Choosing moments to bound the energy of the anion of cyclobutenedione in the Hubbard model

The neutral parent is C₄H₂O₂, with the SMILES O=C1C=CC1=O. Its six heavy atoms, numbered in that order, have one π orbital each, and the six bonds are 1–2–3–4–5–6 and 2–5. The Hamiltonian is H = −t Σ hᵢⱼ + Σ εᵢnᵢ + U Σ nᵢ↑nᵢ↓, where hᵢⱼ = Σσ (c†ᵢσ cⱼσ + h.c.) hops along a bond. Here t = 1 and U = 2, so energies are in units of t. The site energy εᵢ is −1 on oxygens 1 and 6, and 0 elsewhere.

E₀ is the lowest energy of this finite lattice model with seven π electrons. Which of 10 families of constraints raise a lower bound on it most cheaply?

Bounds are rounded outwards (lower ones down, upper ones up), and in the table of candidates, shares between 1.5% and 2% are rounded down. Unless stated otherwise, gaps and percentages come from the printed numbers.

The Hückel levels are −2.414, −1.481, −1, 0.311, 0.414 and 2.170, so seven free electrons leave an open shell, with one in the orbital at 0.311, at a total of −9.48. With the interaction, the best determinant found gives E₀ ≤ −5.2925, and a Lanczos vector of spin 1/2 over 300 determinants gives E₀ ≤ −5.6065. Their difference, 0.3140, serves as the correlation energy.

A ground state chosen with total Sᶻ = ½ makes the matrix ⟨A†B⟩ positive semidefinite for A, B in any list of operators, and has ⟨A†(Σnᵢ − 7)⟩ = ⟨A†(Sᶻ − ½)⟩ = 0, so the least ⟨H⟩ under these conditions is a lower bound. The first list has 1, cᵢσ, nᵢ, nᵢ↑nᵢ↓, cᵢ↑cᵢ↓, the spins Sᵢ and their adjoints. Averaging over the symmetry (1↔6, 2↔5, 3↔4) leaves 117 unknown moments, and the bound is −7.3804. No state has the optimal moments found. They make atom 2 empty, single and double with probabilities p₀ = 0.000, p₁ = 1.000 and p₂ = 0.000, for which Cauchy–Schwarz limits √(⟨h₁₂⟩² + ⟨h₂₃⟩² + ⟨h₂₅⟩²) to √(8p₁)(√p₀ + √p₂) = 0.00, yet they have √(1.307² + 1.240² + 0.367²) = 1.84.

At atom 2 the equations of motion are
  [c₂↑, H] = −c₁↑ − c₃↑ − c₅↑ + 2n₂↓c₂↑,
  [n₂↓c₂↑, H] = 2n₂↓c₂↑ − (n₂↓c₁↑ − S⁻₂c₁↓ + c†₁↓c₂↑c₂↓) − (n₂↓c₃↑ − S⁻₂c₃↓ + c†₃↓c₂↑c₂↓) − (n₂↓c₅↑ − S⁻₂c₅↓ + c†₅↓c₂↑c₂↓).
They suggest some of these 10 candidates, each taken together with adjoints, spin-rotated images and i ↔ j:
- Hubbard operators: nᵢ↓cᵢ↑ on the 6 atoms
- bond hops: c†ᵢσ cⱼσ′ on the 6 bonds
- bond pairs: cᵢσ cⱼσ′ on the 6 bonds
- spin-dressed electrons: Sᶻᵢcⱼ↑ + S⁻ᵢcⱼ↓ on the 6 bonds
- charge-dressed electrons: nᵢcⱼ↑ on the 6 bonds
- spin-3/2 operators: S⁺ᵢcⱼ↓ on the 6 bonds
- exchange operators: Sᵢ·Sⱼ on the 6 bonds
- distant pair dressings: c†ₖ↓cᵢ↑cᵢ↓ on the 6 pairs i, k two bonds apart
- three-site operators: the spin-½ parts of c†cc, one factor per atom, on the 8 connected triples
- three-site density matrices: ρ ⪰ 0 on the 8 connected triples

Each round tries every candidate left. The table gives the share of the remaining gap that it closes, and in brackets the moments that it adds. Of those that close at least 2% and a third of the round's largest share, the best per added moment is kept. A row ends when its family is kept. We stop after six rounds. Figures for sets whose bounds aren't printed use unrounded values.

candidate | round 1 | round 2 | round 3 | round 4 | round 5 | round 6
Hubbard operators | 79% (48)
bond hops | 62% (187) | 5% (175) | 6% (139) | 1.7% (127) | 0.5% (103) | 2% (79)
bond pairs | 36% (86) | 0% (74) | 0% (62) | 0% (58) | 0% (50) | 1% (34)
spin-dressed electrons | 0.2% (136) | 59% (164)
charge-dressed electrons | 41% (122) | 26% (150) | 26% (220) | 20% (270)
spin-3/2 operators | 0.4% (193) | 7% (223) | 30% (218)
exchange operators | 0% (45) | 0% (45) | <0.1% (45) | <0.1% (37) | 0% (29) | <0.1% (17)
distant pair dressings | 3% (114) | 7% (150) | 13% (242) | 10% (278) | 19% (334) | 23% (278)
three-site operators | 0% (818) | 12% (986) | 50% (1201) | 47% (1328) | 68% (1285) | 65% (1189)
three-site density matrices | 70% (698) | 47% (660) | 33% (560) | 27% (484) | 23% (380)

round | added | moments | largest block | seconds for the kept set | E₀ ≥ | gap/correlation energy
1 | Hubbard operators | 165 | 9 | 0.2 | −5.9811 | 119%
2 | spin-dressed electrons | 329 | 12 | 0.4 | −5.7609 | 49%
3 | spin-3/2 operators | 547 | 18 | 1.2 | −5.7153 | 35%
4 | charge-dressed electrons | 817 | 24 | 3.8 | −5.6934 | 28%
5 | three-site density matrices | 1197 | 24 | 8.4 | −5.6731 | 21%
6 | distant pair dressings | 1475 | 30 | 12 | −5.6577 | 16%

The spin-dressed electrons work together with the Hubbard operators: they raise the bound by 0.003 in round 1, but by 0.2202 in round 2. Once the Hubbard operators are in, the gain from three-site density matrices falls from 1.244 to 0.174. Leaving one family out of the final set multiplies its gap by 3.1 (Hubbard operators), 2.2 (spin-dressed electrons), 1.26 (spin-3/2 operators), 1.32 (charge-dressed electrons), 1.38 (three-site density matrices) and 1.30 (distant pair dressings).

Here are some uncertified moments of the optima found, beside the symmetry-averaged trial state's. Spin correlations are left out where the energy needn't fix them yet.

moment | round 1 | round 2 | round 6 | trial state
⟨n₁⟩ | 1.409 | 1.413 | 1.415 | 1.419
⟨n₂⟩ | 1.022 | 0.995 | 0.981 | 0.957
⟨n₃⟩ | 1.068 | 1.092 | 1.104 | 1.124
⟨n₁↑n₁↓⟩ | 0.423 | 0.441 | 0.447 | 0.456
⟨n₂↑n₂↓⟩ | 0.173 | 0.180 | 0.181 | 0.171
⟨n₃↑n₃↓⟩ | 0.151 | 0.188 | 0.208 | 0.235
⟨h₁₂⟩ | 1.295 | 1.292 | 1.313 | 1.353
⟨h₂₃⟩ | 0.895 | 0.995 | 1.036 | 1.096
⟨h₂₅⟩ | 0.668 | 0.621 | 0.564 | 0.452
⟨h₃₄⟩ | 1.100 | 0.973 | 0.911 | 0.867
⟨S₁·S₂⟩ | – | −0.223 | −0.233 | −0.253
⟨S₂·S₃⟩ | – | −0.200 | −0.152 | −0.157
⟨S₂·S₅⟩ | – | −0.113 | −0.045 | −0.026
⟨S₃·S₄⟩ | – | −0.181 | −0.099 | −0.061

The mean occupations per one-electron orbital, each rounded on its own, are:

level | round 1 | round 2 | round 6 | trial state
−2.414 | 1.985 | 1.963 | 1.958 | 1.957
−1.481 | 1.908 | 1.929 | 1.932 | 1.941
−1.000 | 1.842 | 1.882 | 1.898 | 1.920
0.311 | 0.727 | 0.850 | 0.911 | 1.017
0.414 | 0.513 | 0.340 | 0.256 | 0.121
2.170 | 0.025 | 0.036 | 0.044 | 0.045

With the multipliers checked in interval arithmetic, the families kept give −5.6577 ≤ E₀ ≤ −5.6065. For other values of U, here is the bracket with the first list and Hubbard operators, and the share of it that one more family closes.

U | 1 | 4 | 8 | 16
E₀ ≤ | −7.433 | −2.502 | 2.472 | 11.084
E₀ ≥ | −7.564 | −3.235 | 1.398 | 9.825
bond hops | 3% | 6% | 6% | 4%
bond pairs | 0% | 0.2% | 0% | <0.1%
spin-dressed electrons | 59% | 53% | 56% | 59%
charge-dressed electrons | 31% | 22% | 29% | 38%
spin-3/2 operators | 7% | 5% | 3% | 2%
exchange operators | 0% | 0% | 0% | 0%
distant pair dressings | 16% | 4% | 6% | 4%
three-site operators | 20% | 8% | 9% | 7%
three-site density matrices | 46% | 48% | 61% | 73%